Contact forces on a line: energy bounds for AAB, AAC and AABC with masses 1 : 2 : 6

Particles on a continuous line, at zero total momentum, have H = Σpᵢ²/2mᵢ − Σgᵢⱼ δ(xᵢ − xⱼ), with ħ = 1, masses m_A = 1, m_B = 2 and m_C = 6, and couplings g_AA = −1, g_AB = 2, g_AC = 1 and g_BC = 4. Like particles are bosons. Bound the bottom E of the spectrum of AAB, AAC and AABC, and test its stability.

Bounds given as decimals are rounded outwards (lower ones down, upper ones up), and decimal values of ε down. Percentages come from the printed numbers.

Pairs. If the kinetic energy is shared out as Σaᵢⱼpᵢⱼ², with pᵢⱼ conjugate to xᵢ − xⱼ, each attractive pair contributes at least −g²/4a. With μ the reduced mass, the naive a = 1/[2μ(N − 1)], for N particles, drops the pairs' overall motion, and Hall and Post's a = (mᵢ + mⱼ)/(2μΣm) does not. Their optimized version also mixes spectators' momenta into each pᵢⱼ (particles are numbered alphabetically). Percentages are gaps to the best upper bound, relative to its size.
For AAB, the attractive pairs AB get a = 3/8 and E ≥ 2 × (−8/3) = −16/3 (156%), or a = 9/16 and E ≥ 2 × (−16/9) = −32/9 (71%). With p₁₃ = (p₁ − p₃)/2 − (21/64)p₂, the shares can be a = 0.7281, rounded down, and E ≥ −2.747 (32%).
For AAC, the attractive pairs AC get a = 7/24 and E ≥ 2 × (−6/7) = −12/7 (217%), or a = 49/96 and E ≥ 2 × (−24/49) = −48/49 (81%). With p₁₃ = (p₁ − p₃)/2 − (161/376)p₂, the shares can be a = 0.58032, rounded down, and E ≥ −0.8616 (59%).
For AABC, the attractive pairs AB, AC and BC get a = (1/4, 7/36, 1/9) and E ≥ 2 × (−4) + 2 × (−9/7) − 36 = −326/7 (167%), or a = (9/40, 49/120, 4/15) and E ≥ 2 × (−40/9) + 2 × (−30/49) − 15 ≥ −25.12 (44%). With p₁₃ = (p₁ − p₃)/2 − (127/334)p₂ − (67/167)p₄, p₁₄ = (p₁ − p₄)/2 − (45/106)p₂ − (71/159)p₃ and p₃₄ = (p₃ − p₄)/2 − (4/25)(p₁ + p₂), the shares can be a = (0.4215, 0.2017, 0.3239), rounded down, and E ≥ −19.58 (12%).

Orderings. Cut space into the orderings of the particles, and split each contact's g into shares y and y′ for the two orderings that meet there. In one ordering, give the particles numbers u that step up by y from left to right. Completing the squares |∂ᵢΨ + 2mᵢuᵢΨ|², with Σmu shifted to 0, absorbs those shares and leaves the energy ε = −2[Σmu² − (Σmu)²/Σm], so E ≥ min ε. One choice is y = g/2. Another is Barta's, 2mᵢuᵢ = −∂ᵢ ln ψ for ψ = exp(−Σκᵢⱼ|xᵢ − xⱼ|) with κ = μg, and then ε is ψ's local energy. Mirror images are counted together.
For AAB, κ = −1/2 (AA) and 4/3 (AB).
ordering | ε for y = g/2 | 2mu from ψ | its ε
AAB | −11/8 | −5/6, −11/6, 8/3 | −137/36
ABA | −4 | −5/6, 0, 5/6 | −25/36
Halving is limited by ABA, where u = (0, 1, 2) and E ≥ −2[6 − 4²/4] = −4 (92%). Barta's choice is limited by AAB, and gives E ≥ −137/36 (83%).
For AAC, κ = −1/2 (AA) and 6/7 (AC).
ordering | ε for y = g/2 | 2mu from ψ | its ε
AAC | −7/16 | −5/14, −19/14, 12/7 | −1.2296
ACA | −1 | −5/14, 0, 5/14 | −0.1276
Halving is limited by ACA, where u = (0, 1/2, 1) and E ≥ −2[5/2 − 4²/8] = −1 (85%). Barta's choice is limited by AAC, and gives E ≥ −1.2296 (127%).
For AABC, κ = −1/2 (AA), 4/3 (AB), 6/7 (AC) and 6 (BC).
ordering | ε for y = g/2 | 2mu from ψ | its ε
AABC | −569/20 | −71/42, −113/42, −10/3, 54/7 | −12.79
AACB | −281/20 | −71/42, −113/42, −30/7, 26/3 | −25.36
ABAC | −74/5 | −71/42, −6, −1/42, 54/7 | −15.39
ABCA | −521/20 | −71/42, −6, 6, 71/42 | −14.86
ACAB | −41/5 | −71/42, −6, −41/42, 26/3 | −23.69
BAAC | −13/4 | −26/3, 41/42, −1/42, 54/7 | −24.22
Halving is limited by AABC, where u = (0, −1/2, 1/2, 5/2) and E ≥ −2[153/4 − (31/2)²/10] = −569/20 (63%). Barta's choice is limited by AACB, and gives E ≥ −25.36 (45%).

Best shares. Maximizing min ε, with y + y′ ≥ g at each contact, is a convex problem, whose solution is rounded here. The last column compares its multipliers with the orderings' probabilities in the best one-term trial state, each rounded so that they add up to 1. For AAB:
ordering | y | ε | probability
AAB | −0.5, 1.25 | −2.250 | 0.600 / 0.478
ABA | 0.75, 0.75 | −2.250 | 0.400 / 0.522
So E ≥ −2.250 (8.0%, 0.05 s).
For AAC:
ordering | y | ε | probability
AAC | −0.5, 0.6 | −0.6175 | 0.598 / 0.423
ACA | 0.4, 0.4 | −0.6400 | 0.402 / 0.577
So E ≥ −0.6400, and with six decimals in y, E ≥ −0.6265 (16%, 0.01 s).
For AABC:
ordering | y | ε | probability
AABC | −0.5, 0.25, 1.91 | −17.77 | 0.176 / 0.178
AACB | −0.5, 0.89, 2.09 | −17.68 | 0.224 / 0.188
ABAC | −0.31, 1.75, 0.44 | −17.67 | 0.095 / 0.098
ABCA | −0.18, 2, 0.56 | −17.72 | 0.352 / 0.408
ACAB | 0.41, 0.11, 2.18 | −17.68 | 0.122 / 0.103
BAAC | 2.31, −0.5, 0.59 | −17.75 | 0.031 / 0.025
So E ≥ −17.77, and with six decimals in y, E ≥ −17.71 (1.4%, 0.03 s).

Upper bounds. The state exp(−Σ c × gap between neighbours) is continuous if each rate c depends only on the two groups that the gap separates, and an ordering then has weight Π1/c, as does its mirror image.
For AAB, ψ has c = 5/6 (A|AB) and 8/3 (B|AA), and the weighted mean of its ε gives E ≤ −1.891. Rates (1.1, 2.4) give −2.051, and a sum of six such terms gives −2.084 (0.5 s).
For AAC, ψ has c = 5/14 (A|AC) and 12/7 (C|AA), and the weighted mean of its unrounded ε gives E ≤ −0.4516. Rates (0.55, 1.5) give −0.5277, and a sum of six such terms gives −0.5406 (0.2 s).
For AABC, ψ has c = 71/42 (A|ABC), 26/3 (B|AAC), 54/7 (C|AAB), 92/21 (AA|BC) and 323/42 (AB|AC), and the weighted mean of its unrounded ε gives E ≤ −17.16. Rates (2, 7.9, 8.3, 4.4, 8) give −17.41, and a sum of six such terms gives −17.47 (1.8 s).

Result. The same method bounds the fragments, whose energies are the break-up thresholds. For AAB, −2.250 ≤ E ≤ −2.084. The thresholds obey E(AB) ≥ −4/3 and E(AA) ≥ 0, so AAB is stable by at least 0.75. For AAC, −0.6265 ≤ E ≤ −0.5406. The thresholds obey E(AC) ≥ −3/7 and E(AA) ≥ 0, so AAC is stable by at least 0.11. For AABC, −17.71 ≤ E ≤ −17.47. The thresholds obey E(ABC) ≥ −15.34, E(BC) + E(AA) ≥ −12.00, E(AAB) ≥ −2.25 and E(AC) + E(AB) ≥ −1.77, and the rest are no lower than the last, so AABC is stable by at least 2.1.